65 electrons with spin and two valleys in a two-dimensional parabolic dot

N = 65 electrons with spin and two valleys have H = Σ½(pᵢ² + rᵢ²) + ΣV(rᵢⱼ) on ℝ², in oscillator units, with V = 1/r for each of 2080 pair distances r. E is the ground-state energy.

Bounds are rounded outwards (lower ones down, upper ones up). Gaps come from the printed numbers.

Filling shells gives 4 × 1 + 8 × 2 + 12 × 3 + 16 × 4 + 20 × 5 + 5 × 6 = 250 for V = 0, of which 249 is internal. Keeping fractions x of the internal kinetic energy and y of the trap leaves 249√(xy).

Tangent: convexity in r² gives 1/r ≥ 3/(2 × 4.3) − r²/(2 × 4.3³). Over 2080 pairs that uses 65 × 1/4.3³ = 0.81754 of the trap, so E ≥ 1 + 249√0.18246 + 3120/4.3, at least 832.94.

Pairs: give them 0.2 of the kinetic energy and 0.86 of the trap, as 0.4p²/65 + 0.86r²/130 + 1/r each. Its levels are certified to be at least 0.3658 if even and 0.3661 if odd, and the Young diagram [4¹⁶,1] allows the most even pairs, (2080 − 400)/2 = 840. So E ≥ 1 + 249√(0.8 × 0.14) + 840 × 0.3658 + 1240 × 0.3661 ≥ 845.56. Giving them everything, as Hall and Post do, yields 834.52.

Onsager: centre a countercharge 65 on the centre of mass, ρ = 0, with surface density ∝ √(5.6² − ρ²). In the plane its potential is at least 48.75π(1 − ρ²/62.72)/5.6, and its self-energy is 1267.5π/5.6. Spreading each electron on a sphere of radius 5.6/√195 costs at most √195/5.6. As field energy is positive, ΣV + 0.87209 × ½Σρᵢ² ≥ 1 × (1066.599 − 162.085) up to rounding, so E ≥ 1 + 249√0.12791 + 904.514, at least 994.56.

From above, average the C(24, 5) determinants of least quanta at internal frequency Ω. By relative quanta q, with 1/r in units of √(πΩ/2):
q | pairs | ⟨1/r⟩ | product
0 | 214.631 | 1 | 214.631
1 | 458.021 | 1/2 | 229.011
2 | 284.865 | 1/2 | 142.433
3 | 421.892 | 3/8 | 158.210
4 | 207.728 | 3/8 | 77.898
5 | 254.985 | 5/16 | 79.683
6 | 102.610 | 5/16 | 32.066
7 | 96.892 | 35/128 | 26.494
8 | 26.642 | 35/128 | 7.285
9 | 11.146 | 63/256 | 2.743
10 | 0.588 | 63/256 | 0.145
The sum is 970.599, so the energy is 1 + 124.5(Ω + 1/Ω) + 1216.465√Ω, and Ω = 0.32 gives E ≤ 1118.04.

Relative to the shift 1118.04 − 250, the gaps are 33% for the tangent, 31% for pairs and 14% for Onsager, so 994.56 ≤ E ≤ 1118.04.

For other N:
N | free | tangent point | tangent bound | radius | Onsager | Ω | upper
32 | 88 | 3.45 | 257.52 | 4.5 | 289.16 | 0.37 | 341.77
64 | 244 | 4.25 | 811.62 | 5.6 | 968.02 | 0.32 | 1089.28
66 | 256 | 4.3 | 854.35 | 5.65 | 1021.22 | 0.32 | 1147.07
130 | 704 | 5.35 | 2625.15 | 6.95 | 3277.30 | 0.29 | 3559.91